The magnetization curve of the spin-(3/2, ½, ½, 3/2) Heisenberg chain of linear tetramers

Each cell n ∈ ℤ has spins aₙ, bₙ, cₙ and dₙ of lengths 3/2, ½, ½ and 3/2 (ħ = 1), and

H = H₀ − h Sᶻ_total, with H₀ = Σₙ [aₙ·bₙ + cₙ·dₙ − 0.5 bₙ·cₙ + 1.5 dₙ·aₙ₊₁].

Bound M, the ground state's Sᶻ per cell, for h ≥ 0.

Bounds on energies, M and h are rounded outwards (lower ones down, upper ones up). Widths come from the printed bounds.

Let e(h) be the ground-state energy per cell. At h = 3.5, the translates of

K = a₂·b₂ + c₁·d₁ − 0.25 b₁·c₁ − 0.25 b₂·c₂ + 1.5 d₁·a₂ − 3.5 aᶻ₂ − 3.5 bᶻ₂ − 3.5 cᶻ₁ − 3.5 dᶻ₁

add up to H. The lowest sectors of K begin at −10.967 for total Sᶻ = 1 (46 states), −11.076 for 2 (32), −11.176 for 3 (17) and −10.947 for 4 (6). So e(3.5) ≥ −11.176.

Below, L ≤ e comes in the same way from clusters of up to eight spins, with optimized weights. These are separate certificates, which are not printed, and L(3.5) = −11.1596 improves on the bound from K. A matrix-product state with ⟨H₀⟩ ≤ ε and magnetization m (both rounded safely) gives e ≤ U = ε − hm, rounded up. Reversing all spins shows that M ≥ 0 for h > 0. A ground state at h is a trial state at h′, so (h′ − h)M ≤ U(h) − L(h′), and the best h′ on each side gives the last column. A cluster certificate proves M = 4 for h > 5.203.

h | ε | m | U | L | proved M
0 | −7.3434 | 0 | −7.3434 | −7.3488 | within ±0.012
0.5 | −7.3434 | 0 | −7.3434 | −7.3491 | 0 to 0.19
1 | −6.607 | 0.8193 | −7.4263 | −7.4342 | 0.15 to 1.01
1.5 | −6.4241 | 1 | −7.9241 | −7.9276 | 0.979 to 1.011
2 | −6.4241 | 1 | −8.4241 | −8.4296 | 0.99 to 1.48
2.5 | −4.158 | 2 | −9.158 | −9.1596 | 1.45 to 2.01
3 | −4.158 | 2 | −10.158 | −10.1592 | 1.9968 to 2.0032
3.5 | −4.158 | 2 | −11.158 | −11.1596 | 1.99 to 2.57
4 | −0.44131 | 3 | −12.44131 | −12.4415 | 2.56 to 3.01
4.5 | −0.44131 | 3 | −13.94131 | −13.94142 | 2.99962 to 3.00020
5 | −0.44131 | 3 | −15.44131 | −15.44141 | 2.99 to 3.62
5.5 | 4.75 | 4 | −17.25 | −17.25 | 4

The trial energy −7.3434 exceeds L(0.5) by at most 0.0057, so M ≤ 0.0057/(0.5 − h) below 0.5. For 0 < h ≤ 0.375, this keeps M within 0 to 0.046. The trial state at h = 0 has, averaged over n, ⟨aₙ·bₙ⟩ = −1.170, ⟨cₙ·dₙ⟩ = −1.170, ⟨bₙ·cₙ⟩ = 0.060 and ⟨dₙ·aₙ₊₁⟩ = −3.316.

The trial energy −6.4241 − h exceeds L(1) by at most 0.0101 and L(2) by at most 0.0055, so 1 − 0.0101/(h − 1) ≤ M ≤ 1 + 0.0055/(2 − h) in between. For 1.625 ≤ h ≤ 1.875, this keeps M within 0.983 to 1.044, where 1 is 1/4 of saturation. The trial state at h = 1.5 has, averaged over n, ⟨aᶻₙ⟩ = 0.159, ⟨bᶻₙ⟩ = 0.341, ⟨cᶻₙ⟩ = 0.341, ⟨dᶻₙ⟩ = 0.159, ⟨aₙ·bₙ⟩ = −0.641, ⟨cₙ·dₙ⟩ = −0.641, ⟨bₙ·cₙ⟩ = 0.147 and ⟨dₙ·aₙ₊₁⟩ = −3.379.

The trial energy −4.158 − 2h exceeds L(2.5) by at most 0.0016 and L(3.5) by at most 0.0016, so 2 − 0.0016/(h − 2.5) ≤ M ≤ 2 + 0.0016/(3.5 − h) in between. For 2.75 ≤ h ≤ 3.25, this keeps M within 1.993 to 2.007, where 2 is 1/2 of saturation. The trial state at h = 2.5 has, averaged over n, ⟨aᶻₙ⟩ = 0.565, ⟨bᶻₙ⟩ = 0.435, ⟨cᶻₙ⟩ = 0.435, ⟨dᶻₙ⟩ = 0.565, ⟨aₙ·bₙ⟩ = −0.166, ⟨cₙ·dₙ⟩ = −0.166, ⟨bₙ·cₙ⟩ = 0.199 and ⟨dₙ·aₙ₊₁⟩ = −2.484.

The trial energy −0.44131 − 3h exceeds L(4) by at most 0.00019 and L(5) by at most 0.0001, so 3 − 0.00019/(h − 4) ≤ M ≤ 3 + 0.0001/(5 − h) in between. For 4.25 ≤ h ≤ 4.75, this keeps M within 2.9992 to 3.0004, where 3 is 3/4 of saturation. The trial state at h = 4 has, averaged over n, ⟨aᶻₙ⟩ = 1.023, ⟨bᶻₙ⟩ = 0.477, ⟨cᶻₙ⟩ = 0.477, ⟨dᶻₙ⟩ = 1.023, ⟨aₙ·bₙ⟩ = 0.294, ⟨cₙ·dₙ⟩ = 0.294, ⟨bₙ·cₙ⟩ = 0.230 and ⟨dₙ·aₙ₊₁⟩ = −0.610.

At h = 3, the rows 2.5 and 3.5 give (−9.1596 + 10.158)/0.5 ≤ M ≤ (−10.158 + 11.1596)/0.5. That interval depends on the cluster (a run of sites in the order a₁, b₁, c₁, d₁, a₂, …) as follows. The row b₁…c₂ beats the −11.176 of K on the same cluster, because K has simple weights in place of the optimal ones.

best of up to three clusters of each length, by the sum of both L | L(2.5) | L(3.5) | M(3) | width, as a part of saturation | time
b₁…b₂ | −9.1621 | −11.172 | 1.991 to 2.028 | 0.93% | 0.07 s
b₁…c₂ | −9.1601 | −11.1647 | 1.995 to 2.014 | 0.48% | 0.09 s
c₁…a₃ | −9.162 | −11.1598 | 1.992 to 2.004 | 0.30% | 0.8 s
first table (up to 8 spins) | −9.1596 | −11.1596 | 1.9968 to 2.0032 | 0.16% | 0.8 s

The rounded table can't prove an exactly flat plateau, but it limits how wide one can be. A state of magnetization M has ⟨H₀⟩ ≥ L + hM for every row of the first table. To be a ground state it must lie at or below every trial energy, which is possible only between the fields listed here for chosen values of M.

M | ⟨H₀⟩ ≥ | lowest h | highest h
0 | −7.3488 | 0 | (−6.607 + 7.3488)/0.8193 ≤ 0.91
1 | −6.4276 | (−6.4276 + 6.607)/(1 − 0.8193) ≥ 0.99 | (−4.158 + 6.4276)/(2 − 1) ≤ 2.27
2 | −4.1592 | (−4.1592 + 6.4241)/(2 − 1) ≥ 2.26 | (−0.44131 + 4.1592)/(3 − 2) ≤ 3.72
3 | −0.44141 | (−0.44141 + 4.158)/(3 − 2) ≥ 3.71 | (4.75 + 0.44141)/(4 − 3) ≤ 5.20